Three spin-½ fermions on a ring with two barriers

Three spin-½ fermions (ħ = m = 1) move in the continuum on a ring of circumference 6, with −3 ≤ x ≤ 3, in the potential v(x) = 0.2χ[−1.5, −0.5] + 2χ[0.75, 1.25], where χ is 1 on its interval and 0 elsewhere. They have the Rydberg-dressed repulsion w(r) = 2/[1 + r⁶] along the chord r = (6/π)|sin(πΔx/6)|. E is the lowest doublet without flux. What does a flux Φ of half a quantum do?

Bounds, including those on w and one-particle levels, are rounded outwards (lower ones down, upper ones up). Tabulated gaps come from the printed numbers.

The lowest one-particle levels are:
Φ | orbital | free wavenumber | energy to first order in v | certified at least
0 | 1 | 0 | 0 + 0.200 | 0.124
0 | 2, 3 | ±(1/3)π | 0.548 + 0.200 ± 0.147 | 0.604, 0.843
0 | 4, 5 | ±(2/3)π | 2.193 + 0.200 ± 0.131 | 2.260, 2.543
½ | 1, 2 | ±(1/6)π | 0.137 + 0.200 ± 0.151 | 0.179, 0.388
½ | 3, 4 | ±(1/2)π | 1.234 + 0.200 ± 0.171 | 1.261, 1.595
Dropping w gives E ≥ 2 × 0.124 + 0.604 = 0.852, and w ≥ w(6/π) ≥ 0.040 for each of three pairs raises that to 0.972.

A preliminary trial state gives E ≤ 2.32. Bazley's inequality w ≥ P[P(w + c)⁻¹P]⁻¹P − c holds for any projection P and shift c > 0. If P keeps the orbital products with energy under the cutoff 2.32 + 3c, all others stay at or above 2.32, and a finite matrix gives the bound. Projected singly, the pairs in the orbitals (1,1,2), even or odd under exchange, would trade means for harmonic means:
pair | number | ⟨w⟩ | 1/⟨1/(w + 0.3)⟩ − 0.3
(1,1) even | 1 | 0.877 | 0.366
(1,2) odd | 1.5 | 0.743 − 0.517 ≈ 0.226 | 0.120
(1,2) even | 0.5 | 0.743 + 0.517 ≈ 1.260 | 0.701
First order is about 0.852 + 0.877 + 1.5 × 0.226 + 0.5 × 1.260 ≈ 2.698. The cutoff 3.22 keeps twelve doublets and gives 2.027. The best trial state's main configurations in the first eight orbitals have these uncertified weights.
orbitals | energy | in that matrix's lowest state | in the best trial state
(1,1,2) | 2 × 0.124 + 0.604 = 0.852 | 0.8607 | 0.8126
(2,3,3) | 0.604 + 2 × 0.843 = 2.290 | 0.0751 | 0.0663
(1,2,3) | 0.124 + 0.604 + 0.843 = 1.571 | 0.0530 | 0.0547
(1,3,4) | 0.124 + 0.843 + 2.260 = 3.227 | left out | 0.0169
(1,2,5) | 0.124 + 0.604 + 2.543 = 3.271 | left out | 0.0167
(1,1,4) | 2 × 0.124 + 2.260 = 2.508 | 0.0073 | 0.0109
(1,1,3) | 2 × 0.124 + 0.843 = 1.091 | under 0.0001 | 0.0073
all others | – | 0.0039 | 0.0146

Rayleigh–Ritz gives upper bounds, and gaps are relative to w's effect, 1.47.
c | cutoff | states | lower | upper | gap | time
0.3 | 3.22 | 12 | 2.02 | 2.46 | 30% | 30 ms
1 | 5.32 | 32 | 2.277 | 2.344 | 4.6% | 30 ms
3 | 11.32 | 121 | 2.3124 | 2.3189 | 0.44% | 40 ms
7 | 23.32 | 373 | 2.31678 | 2.31733 | 0.037% | 90 ms
15 | 47.32 | 1092 | 2.317123 | 2.317199 | 0.0052% | 0.67 s
So 2.317123 ≤ E ≤ 2.317199. Even without w, the enclosures of the orbital energies would leave a gap of 2.7×10⁻⁵. The trial state has ⟨Σw⟩ ≈ 1.18 and largest natural occupations 1.772, 0.981, 0.207, 0.023.

The same method encloses the other states.
state | bound without w | main orbitals and weight | lower | upper | minus E
lowest quartet at Φ = 0 | 1.571 | (1,2,3), 98% | 2.510787 | 2.510854 | [0.193588, 0.193731]
lowest doublet at Φ = ½ | 0.746 | (1,1,2), 81% | 2.224138 | 2.224220 | [−0.093061, −0.092903]
lowest quartet at Φ = ½ | 1.828 | (1,2,3), 98% | 2.743632 | 2.743678 | [0.426433, 0.426555]
The flux lowers the ground state by between 0.092903 and 0.093061. The ground state is a doublet at both fluxes.

Other repulsions give:
w | ground state at Φ = 0 | at Φ = ½ | shift
0.2/[1 + r⁶] | doublet [1.03197, 1.03201] | doublet [0.93060, 0.93065] | [−0.10141, −0.10132]
0.5/[1 + r⁶] | doublet [1.28377, 1.28383] | doublet [1.18600, 1.18607] | [−0.09783, −0.09770]
1/[1 + r⁶] | doublet [1.66573, 1.66583] | doublet [1.57160, 1.57171] | [−0.09423, −0.09402]
3/[1 + r⁶] | doublet [2.85409, 2.85445] | doublet [2.75994, 2.76033] | [−0.09451, −0.09376]